A renormalized lower bound for the XXZ chain in a transverse field

Each site n ∈ ℤ has a spin ½, with Pauli matrices Xₙ, Yₙ, Zₙ, and

H = Σₙ [YₙYₙ₊₁ + ZₙZₙ₊₁ + 0.5 XₙXₙ₊₁ − Zₙ].

Bound the ground-state energy per site, e, by consistent marginals that a matrix-product tensor compresses.

Bounds are rounded outwards (lower ones down, upper ones up). Gaps come from the printed numbers.

Turning every second spin by π about z makes the summand −YₙYₙ₊₁ + ZₙZₙ₊₁ − 0.5 XₙXₙ₊₁ − Zₙ, and all below is in that frame. Take the matrix-product state with A(↑) = [[5, −3], [3, 1]] and A(↓) = [[−4, −3], [3, 1]]. On the entries 11, 12, 22 of a symmetric M, its transfer map M → ΣAMAᵀ is [[41, −6, 18], [3, −17, −6], [18, 12, 2]], with leading eigenvalue 48.03. Contracting with the left and right fixed points [[0.718, −0.007], [−0.007, 0.282]] and [[0.718, 0.007], [0.007, 0.282]] (shown rounded) gives ⟨YₙYₙ₊₁⟩ = 0.55099, ⟨ZₙZₙ₊₁⟩ = −0.52405, ⟨XₙXₙ₊₁⟩ = 0.54222 and ⟨Zₙ⟩ = 0.14314, so e ≤ −1.4892. Bond dimension χ = 48 gives e ≤ −1.5599. The best product state found has −1.1250, which puts the correlation energy at about 0.4349. Gaps to −1.5599, in brackets below, are fractions of that.

Minimizing the energy over density matrices of a window whose left and right marginals agree gives e ≥ −2.50001 on 2 sites (216%), −1.759 on 3 (46%), −1.689 on 4 (30%), −1.641 on 5 (19%), −1.610 on 6 (12%), −1.610 on 7 (12%) and −1.591 on 8 (7.2%), the last in 12 s.

Beyond six sites, keep only ω = (1⊗W⊗1)ρ(1⊗W⊗1)ᵀ, of side 4χ², where W sends the inner spins to the product of their matrices: ↑↑ → [[16, −18], [18, −8]], ↑↓ → [[−29, −18], [−9, −8]], ↓↑ → [[−29, 9], [18, −8]], ↓↓ → [[7, 9], [−9, −8]], and so on. If R and L multiply in one more spin's matrix on the right and on the left, the next length's ω′ ⪰ 0 has tr_right ω′ = (1⊗R)ω(1⊗R)ᵀ and tr_left ω′ = (L⊗1)ω(L⊗1)ᵀ. The state is also averaged over the rotation by π about z, which the six-site ρ must respect. The true state meets all these conditions whatever the tensor, so each entry below is a lower bound on e. A column ends when it stalls, closes the gap or grows costly.

sites | side of ρ | the tensor above | a χ = 3 tensor with energy −1.519 | a χ = 4 tensor with energy −1.5518
8 | 256 | −1.591 (7.2%), 0.1 s | −1.591 (7.2%), 0.3 s | −1.591 (7.2%), 2 s
12 | 4096 | −1.583 (5.3%), 0.2 s | −1.575 (3.5%), 1 s | −1.573 (3.0%), 12 s
16 | 65536 | −1.583 (5.3%), 0.3 s | −1.572 (2.8%), 2 s | −1.5695 (2.2%), 25 s
24 | 2²⁴ | −1.583 (5.3%), 0.6 s | −1.5687 (2.0%), 4 s | −1.5645 (1.1%), 51 s
32 | 2³² | not run | −1.5686 (2.0%), 5 s | not run

Compression leaves a gap of 0.0046 at best in this table, 6.8 times smaller than the 0.0311 of eight full sites. A random χ = 2 tensor gives −1.591 (7.2%) on 12 sites. Altogether −1.5645 ≤ e ≤ −1.5599. The lower bound comes from the table's entry for 24 sites and χ = 4, and the upper from the state with χ = 48, by separate certificates that are not printed.

uncertified mean, in the turned frame | optimum on 24 sites, χ = 4 | a trial state of large χ
YₙYₙ₊₁ | 0.6452 | 0.6473
ZₙZₙ₊₁ | −0.5457 | −0.5378
XₙXₙ₊₁ | 0.5003 | 0.4954
Zₙ | 0.1234 | 0.1272